Weighted clusters for the spin-1 XXZ model on the deltoidal trihexagonal lattice with centred squares, J = (−1, −0.5, −0.8, −1, −0.6), Δ = −4

Spins 1 sit on the infinite deltoidal trihexagonal lattice with centred squares. Its 2D cell has twelve sites (A, B1 to B3, C1, C2, D1 to D6), and B1(−1,1) is B1 shifted by (−1,1) cells. Each cell's 36 bonds form five symmetry classes:
class 1, J₁ = −1: A–B1, A–B1(−1,1), A–B2, A–B2(0,1), A–B3, A–B3(−1,0) (making a connected net)
class 2, J₂ = −0.5: B1–C1, B1–C2, B2–C1, B2–C2(−1,0), B3–C1(0,1), B3–C2 (making a connected net)
class 3, J₃ = −0.8: B1–D1, B1–D2, B1–D3, B1–D5, B2–D1, B2–D2(−1,0), B2–D4(−1,0), B2–D6(0,−1), B3–D3(0,1), B3–D4, B3–D5, B3–D6 (spokes, making a connected net)
class 4, J₄ = −1: C1–D1, C1–D3, C1–D6(0,−1), C2–D2, C2–D4, C2–D5 (spokes, making three-arm stars)
class 5, J₅ = −0.6: A–D1, A–D2(−1,1), A–D3(−1,1), A–D4(−1,0), A–D5, A–D6 (spokes, making six-arm stars)
H = Σ J (SˣᵢSˣⱼ + SʸᵢSʸⱼ + Δ SᶻᵢSᶻⱼ) counts each bond once, with Δ = −4 and ħ = 1. Bound the ground-state energy per site, e.

Bounds are rounded outwards (lower ones down, upper ones up), and the levels in the term-by-term sum down. Gaps and percentages come from the printed numbers.

Let t₁, t₂, t₃, t₄, t₅ be the means of ⟨SˣSˣ + SʸSʸ⟩ over each class and z₁, z₂, z₃, z₄, z₅ those of ⟨SᶻSᶻ⟩ over each class. Then e = −0.5 t₁ − 0.25 t₂ − 0.8 t₃ − 0.5 t₄ − 0.3 t₅ + 2z₁ + z₂ + 3.2 z₃ + 2z₄ + 1.2 z₅. One bond splits by its total Sᶻ, with levels −2 ± √6, −4, 1, −1, 4 in classes 1 and 4; −1 ± √1.5, −2, 0.5, −0.5, 2 in class 2; −1.6 ± √3.84, −3.2, 0.8, −0.8, 3.2 in class 3; −1.2 ± √2.16, −2.4, 0.6, −0.6, 2.4 in class 5. Term by term, e ≥ −4.4495 − (1/2) × 2.2248 − 3.5596 − (1/2) × 2.6697 > −10.4564.

Any state bounds e from above. These repeat a unit along the given cell vectors, perhaps with commuting or disjoint gates on top, so that interval arithmetic can evaluate them on the infinite lattice.
optimized unit | repeated by | e ≤
twelve unentangled spins | (1,0) (0,1) | −5 + 10⁻⁶
twelve spins with 36 commuting gates exp(−iθSᶻSᶻ), one a bond, in local axes | (1,0) (0,1) | −5.1056
two 10-site and one 4-site cluster | (1,0) (1,−2) | −5.0761
two 10-site and one 4-site cluster joined by six 3-site gates | (1,0) (1,−2) | −5.0956

For Anderson's cluster bound, spread one cell's total couplings, −6 for t₁, −3 for t₂, −9.6 for t₃, −6 for t₄, −3.6 for t₅, 24 for z₁, 12 for z₂, 38.4 for z₃, 24 for z₄ and 14.4 for z₅, over the matching terms in a cluster, to make an operator W. Averaged over its symmetry copies, ⟨W⟩ = 12e in the ground state, so e ≥ λ/12 for its lowest eigenvalue λ. The weights can be tuned, and other terms added with weights that cancel over equivalent places, since neither changes that average. These are five of 29 clusters tried with tuned weights, each the best trade-off of bound and simplicity in its size range, except IV, picked as a weaker contrast:
I, a triangle with two of its nine neighbours: B2, C1, D1, D6(0,−1), A
II, a class-2 bond with four of its ten neighbours: B1, C1, D1, D3, A, A(1,−1)
III, a class-2 bond with five of its ten neighbours: B1, C1, D6(0,−1), D1, D3, A, A(1,−1)
IV, a class-1 bond with five of its 16 neighbours: A, B1, B1(−1,1), D1, D5, C1, C2
V, a class-2 bond with seven of its ten neighbours: B1, C1, D6(0,−1), D1, D3, A, A(1,−1), D2, D5

The table has certified lower bounds on e, with the number of free weights in brackets. The gap is from a row's best bound to the best trial state's energy, relative to that energy's magnitude, 5.1056.
cluster | sites | bonds by class | equal weights | tuned weights | added one- and two-site terms | added three-site terms | gap | seconds
I | 5 | 1+1+2+2+1 | −5.2755 | −5.2566 (4) | −5.2562 (7) | −5.2562 (18) | 2.9% | 0.4
II | 6 | 2+1+2+2+2 | −5.1940 | none free | none free | none free | 1.7% | 0.1
III | 7 | 2+1+2+3+2 | −5.1854 | −5.1755 (2) | −5.1610 (10) | −5.1594 (35) | 1.1% | 2
IV | 7 | 2+2+2+2+2 | −5.6535 | −5.2525 (2) | −5.2518 (4) | −5.2517 (6) | 2.9% | 1
V | 9 | 2+1+4+3+4 | −5.1503 | −5.1327 (6) | −5.1286 (23) | not run | 0.45% | 13
On V, tuned weights close 39% of the gap from −5.1503 and added one- and two-site terms 9.2%. The 6 sites of II beat the 7 of IV by 0.0577.

Number the sites of V from 1 to 9. Each row's terms share its weight evenly.
for | terms | equal weight | mean in a ground state of that W | tuned weight
t₁ | 1–6, 1–7 | −6 | 0.147 | −6
t₂ | 1–2 | −3 | 0.040 | −3
t₃ | 1–4, 1–5 | −4.8 | 0.108 | −5.2
t₃ | 1–8, 1–9 | −4.8 | 0.107 | −4.4
t₄ | 2–3 | −2 | 0.361 | −1.3
t₄ | 2–4, 2–5 | −4 | 0.259 | −4.7
t₅ | 4–6, 5–7 | −1.8 | 0.014 | −2.7
t₅ | 6–9, 7–8 | −1.8 | 0.009 | −0.9
z₁ | 1–6, 1–7 | 24 | −0.977 | 24
z₂ | 1–2 | 12 | 0.908 | 12
z₃ | 1–4, 1–5 | 19.2 | −0.961 | 26.2
z₃ | 1–8, 1–9 | 19.2 | −0.978 | 12.2
z₄ | 2–3 | 8 | −0.935 | 0.2
z₄ | 2–4, 2–5 | 16 | −0.929 | 23.8
z₅ | 4–6, 5–7 | 7.2 | 0.974 | 3.1
z₅ | 6–9, 7–8 | 7.2 | 0.991 | 11.3
Equal weights let z₃ be −0.978 on 1–8 but −0.961 on the equivalent 1–4. Tuning gives these two terms the weights 6.1 and 13, and both means become −0.966 in a mixture of the tuned W's lowest states. For total Sᶻ = 3, 4, 5, 6, 7, W's lowest levels are −61.4259, −61.5711, −61.5927, −50.1417, −36.8495, and no other sector goes below the least of them. With these rounded weights, interval Cholesky factorization proves W ≥ −61.5928, so e ≥ −5.1328. The table's −5.1327 comes from a separate certificate, with the weights tuned to seven decimals.

That optimum still tells apart operators that the lattice makes equivalent. Added terms equalize the set below, the best of up to four tried, using two of the 17 further free weights.
added terms | mean beforehand | weight
SˣSˣ + SʸSʸ on 3–4, 3–5 | 0.026 | −14.02
SˣSˣ + SʸSʸ on 4–5 | 0.031 | 13.84
SˣSˣ + SʸSʸ on 8–9 | 0.031 | 0.18
The 16 earlier weights are now −6, −3, −5.45, −4.15, 0.31, −6.31, −2.76, −0.84, 24, 12, 28.59, 9.81, 4.14, 19.86, 5.02, 9.38. With this rounding, W ≥ −61.5586, so e ≥ −5.1299, a gain of 0.0029. The table's −5.1286 comes from a separate certificate, with all 23 free weights tuned to seven decimals.

The best lower bound is the table's entry for V with added one- and two-site terms, whose certificate isn't printed. So −5.1286 ≤ e ≤ −5.1056, which is 0.1056 to 0.1286 below the unentangled state's −5.
uncertified mean | optimum of cluster V | best trial state | difference × coefficient in e
t₁ | 0.1463 | 0.0907 | 0.0278
t₂ | 0.0385 | 0.0154 | 0.0058
t₃ | 0.0963 | 0.0791 | 0.0138
t₄ | 0.2271 | 0.1959 | 0.0156
t₅ | 0.0155 | 0.0072 | 0.0025
z₁ | −0.9776 | −0.9791 | −0.0030
z₂ | 0.9377 | 0.9604 | 0.0227
z₃ | −0.9662 | −0.9781 | −0.0381
z₄ | −0.9564 | −0.9674 | −0.0220
z₅ | 0.9762 | 0.9746 | −0.0019
The last column adds up to 0.0232, which differs from cluster V's gap of 0.0230 owing to rounding.

Retuning cluster III, without added terms, at other values of Δ gives these bounds, beside some of its uncertified means:
Δ | e ≥ | z₁ | z₂ | z₃ | z₄ | z₅
−7 | −8.8436 | −0.99 | 0.98 | −0.99 | −0.99 | 0.99
−6 | −7.6106 | −0.99 | 0.97 | −0.98 | −0.98 | 0.99
−5 | −6.3855 | −0.98 | 0.96 | −0.97 | −0.97 | 0.98
−3 | −4.0027 | −0.93 | 0.82 | −0.90 | −0.87 | 0.92
−2 | −3.2213 | −0.12 | −0.02 | −0.22 | −0.28 | −0.23
0 | −2.5626 | −0.09 | −0.07 | −0.11 | −0.11 | −0.13
Used as a trial state at another Δ, the original ground state has energy e + (−0.5 z₁ − 0.25 z₂ − 0.8 z₃ − 0.5 z₄ − 0.3 z₅)(Δ + 4), which can't be below that row's bound. Since e ≤ −5.1056, Δ = −3 gives 0.5 z₁ + 0.25 z₂ + 0.8 z₃ + 0.5 z₄ + 0.3 z₅ ≤ (−4.0027 + 5.1056)/(−1) ≤ −1.102 and Δ = −7 gives 0.5 z₁ + 0.25 z₂ + 0.8 z₃ + 0.5 z₄ + 0.3 z₅ ≥ (−8.8436 + 5.1056)/3 ≥ −1.246.